The Neumann gap of a polyomino of 21 squares

· A B C D · ·
E F G H I J ·
K L M N · O P
Q R · S · · ·
T U · · · · ·

With ∂ψ/∂n = 0 on the boundary of these 21 unit squares, the continuum −∇² has λ₁ = 0. Bound λ₂. Refine the bounds with high-order elements.

Bounds are rounded outwards (lower ones down, upper ones up). Widths come from the printed bounds.

Let m be the mean of ψ on a square. Over adjacent pairs, Σ(m − m′)² ≤ ∫|∇ψ|², and the variance within the squares is at most ∫|∇ψ|²/π². Adding the variances between and within them gives 1/λ₂ ≤ 1/a + 1/π², where a is the gap of the squares' graph Laplacian.

Dropping AF, CH, DI, KL, LM, MN, QR and TU leaves a tree. Join every pair of squares by its path. By Cauchy–Schwarz, 21/a is at most the largest total length of the paths through one link.

link | smaller side | sizes | each side's summed distances to it | total length
FG | EFKLQRTU | 8, 13 | 16, 29 | 8×13 + 13×16 + 8×29 = 544
GH | HIJNOPS | 7, 14 | 13, 33 | 7×14 + 14×13 + 7×33 = 511
HI | IJOP | 4, 17 | 6, 50 | 4×17 + 17×6 + 4×50 = 370
EF | EKQT | 4, 17 | 6, 48 | 4×17 + 17×6 + 4×48 = 362
BG | ABCD | 4, 17 | 4, 45 | 4×17 + 17×4 + 4×45 = 316
IJ | JOP | 3, 18 | 3, 67 | 3×18 + 18×3 + 3×67 = 309
EK | KQT | 3, 18 | 3, 65 | 3×18 + 18×3 + 3×65 = 303
FL | LRU | 3, 18 | 3, 52 | 3×18 + 18×3 + 3×52 = 264
JO | OP | 2, 19 | 1, 85 | 2×19 + 19×1 + 2×85 = 227
KQ | QT | 2, 19 | 1, 83 | 2×19 + 19×1 + 2×83 = 223
LR | RU | 2, 19 | 1, 70 | 2×19 + 19×1 + 2×70 = 197
BC | CD | 2, 19 | 1, 63 | 2×19 + 19×1 + 2×63 = 183
HN | NS | 2, 19 | 1, 57 | 2×19 + 19×1 + 2×57 = 171
OP | P | 1, 20 | 0, 104 | 20 + 104 = 124
QT | T | 1, 20 | 0, 102 | 20 + 102 = 122
RU | U | 1, 20 | 0, 89 | 20 + 89 = 109
CD | D | 1, 20 | 0, 82 | 20 + 82 = 102
NS | S | 1, 20 | 0, 76 | 20 + 76 = 96
AB | A | 1, 20 | 0, 65 | 20 + 65 = 85
GM | M | 1, 20 | 0, 52 | 20 + 52 = 72

So a ≥ 21/544 and λ₂ ≥ 0.0384. The full Laplacian has the diagonal (2, 3, 3, 2, 2, 4, 4, 4, 3, 2, 3, 4, 3, 3, 2, 1, 3, 3, 1, 2, 2). With 0.122 taken off it, the pivots are 1.88, 2.35, 2.45, 1.47, 1.88, 2.67, 2.74, 2.76, 1.53, 1.22, 2.20, 2.62, 1.64, 0.986, 0.801, −0.370, 2.30, 1.79, 0.532, 1.28, 0.0011. Only P's is negative, so a > 0.122 and λ₂ ≥ 0.120. From above, try a bilinear ψ with these corner values:

  ·  −3  −2   3   8  10   ·   ·
 −8  −6  −2   2   8  13  18   ·
 −9  −8  −4   0   6  17  21  24
−12 −11  −8   0   1  22  23  24
−15 −14 −14   1   0   ·   ·   ·
−15 −15 −15   ·   ·   ·   ·   ·

Summed from A to U, ∫|∇ψ|² = (60 + 124 + 184 + 96 + 28 + 120 + 120 + 240 + 426 + 196 + 60 + 148 + 256 + 136 + 120 + 34 + 60 + 144 + 4 + 4 + 6)/6 = 1283/3, ∫ψ² = (408 + 64 + 1084 + 3468 + 2176 + 960 + 96 + 696 + 4560 + 10810 + 3630 + 2236 + 448 + 172 + 15558 + 19060 + 6114 + 5040 + 10 + 7834 + 7572)/36 = 22999/9 and ∫ψ = 7/4. Without its mean, ψ gives λ₂ ≤ 0.168. On triangles of diameter h, Crouzeix–Raviart elements with Liu's correction, and conforming linear ones, give these lower and upper bounds:

h | edges | lower | upper | width/upper | time
1 | 140 | 0.135 | 0.169 | 20% | 10 ms
1/2 | 532 | 0.144 | 0.158 | 8.9% | 20 ms
1/4 | 2072 | 0.1478 | 0.1530 | 3.4% | 50 ms
1/8 | 8176 | 0.1492 | 0.1513 | 1.4% | 0.4 s (also bounding λ₃ to λ₆)

The finest mesh also proves λ₃ ≥ ρ = 0.356. For a normalized trial state u of energy Λ < ρ and a field σ with div σ = −Λu and σ·n = 0 on the walls, let η² = ∫|σ − ∇u|². Lehmann–Goerisch gives 1/λ₂ ≤ 1/Λ + ρη²/(Λ²(ρ − Λ)).

degree | triangles | η² | lower | upper Λ | width/upper | time
2 | 84 | 0.00393 | 0.1464 | 0.15306 | 4.4% | 20 ms
3 | 252, graded | 5.03×10⁻⁵ | 0.150225 | 0.150313 | 0.059% | 40 ms
4 | 420, graded | 1.4×10⁻⁶ | 0.1502749 | 0.1502774 | 0.0017% | 0.1 s